A two-dimensional donor with Rashba and Dresselhaus couplings, in a Zeeman field

In effective atomic units, H = ½p² + 1.5σ_xp_y − ½σ_yp_x − 0.1σ_z − 1/r, with Pauli matrices σ. The Rashba and Dresselhaus constants are 1 and 0.5, with x along [110]. Enclose E, the second level with J_z = L_z + σ_z/2 ≡ 1/2 mod 2, in the 2D continuum.

Bounds, including intermediate ones, are rounded outwards (lower ones down, upper ones up). Gaps and percentages come from the printed numbers.

Without the attraction, H₀ has the lowest band ½p² − √((1.5p_y)² + (½p_x)² + 0.1²). At its minimum the spin makes an angle with the field whose cosine is 2/45, and the energy is E₀ = −1.5²/2 − 0.1²/4.5 ≈ −1.12722.

Giving 0.15p² to the attraction puts its second level in this sector, n = 3/2, at −(2/9)/0.3. Then the band of H₀ − 0.15p² starts at −1.5²/1.4 − 0.7·0.1²/4.5 ≥ −1.6087. Together, E ≥ −2.3495.

To prove E ≥ ε, show that H − ε has at most one negative eigenvalue. For a share t of the kinetic energy, write H − ε = [t(p² + λ²)/2 − 1/r] + W. The bracket is diagonal in the Sturmians, which are Coulomb functions with the common exponent λ and ⟨1/r⟩ = 1. Its entries are tλn − 1, with n = radial nodes + |m| + ½, so only the first few are negative. If W ≥ 0, then W ≥ WP(PWP)⁻¹PW for any projector P (Aronszajn), and with P on a few Sturmians that leaves a finite matrix.

Now P takes all Sturmians with n ≤ N. The upper bound is Rayleigh–Ritz's in the same shells, with its own λ, and both are checked in interval arithmetic.
N | functions | λ | t | lower | upper | gap/binding | seconds, given λ
3/2 | 4 | 1.9 | 0.25 | −1.96 | −0.3 | 6.2 | 0.009
5/2 | 9 | 1.9 | 0.19 | −1.74 | −0.95 | 2.9 | 0.01
9/2 | 25 | 1.9 | 0.13 | −1.53 | −1.27 | 0.96 | 0.01
13/2 | 49 | 1.9 | 0.102 | −1.444 | −1.362 | 0.30 | 0.02
19/2 | 100 | 1.5 | 0.115 | −1.4036 | −1.3915 | 0.045 | 0.03
27/2 | 196 | 1.5 | 0.11 | −1.39739 | −1.39669 | 0.0026 | 0.05
39/2 | 400 | 1.5 | 0.11 | −1.3970109 | −1.3970052 | 2.1e-5 | 0.2
49/2 | 625 | 1.5 | 0.11 | −1.397008033 | −1.397007945 | 3.3e-7 | 0.5
With E₀ = −2029/1800, the binding energy obeys 0.269785722 ≤ E₀ − E ≤ 0.269785811, and relative gaps use its lower end. The earlier lower bound falls short of the best upper one by 353% (shared kinetic energy).

Keeping only the lowest angular momenta, at N = 27/2 and the same λ, with t searched afresh:
max abs(m) | its weight in ψ at N = 49/2 (uncertified) | lower | upper
0 | 0.0575 | −2.6 | −0.3
1 | 0.1852 | −1.95 | −0.99
2 | 0.2383 | −1.73 | −1.21
3 | 0.1849 | −1.61 | −1.29
4 | 0.1575 | −1.53 | −1.331

The best Ritz function's moments (uncertified) are ⟨1/r⟩ ≈ 0.564, ⟨r⟩ ≈ 2.58, ⟨σ_xp_y⟩ ≈ −1.43, ⟨σ_yp_x⟩ ≈ 0.160 and ⟨σ_z⟩ ≈ 0.0537.

Other levels, bounded the same way:
sector | level | lower | upper | level − E ≥ | ≤
J_z ≡ −1/2 mod 2 | 1 | −3.14278 | −3.14277 | −1.74578 | −1.74576
J_z ≡ 1/2 mod 2 | 1 | −3.24446 | −3.24445 | −1.84746 | −1.84744

Varying the Zeeman field:
Zeeman field | E₀ | binding at least | at most
0 | −1.125 | 0.26934 | 0.26936
0.05 | −1013/900 | 0.26944 | 0.26946
0.1 | −2029/1800 | 0.26978 | 0.26979
0.2 | −2041/1800 | 0.27124 | 0.27126
0.4 | −2089/1800 | 0.27803 | 0.27804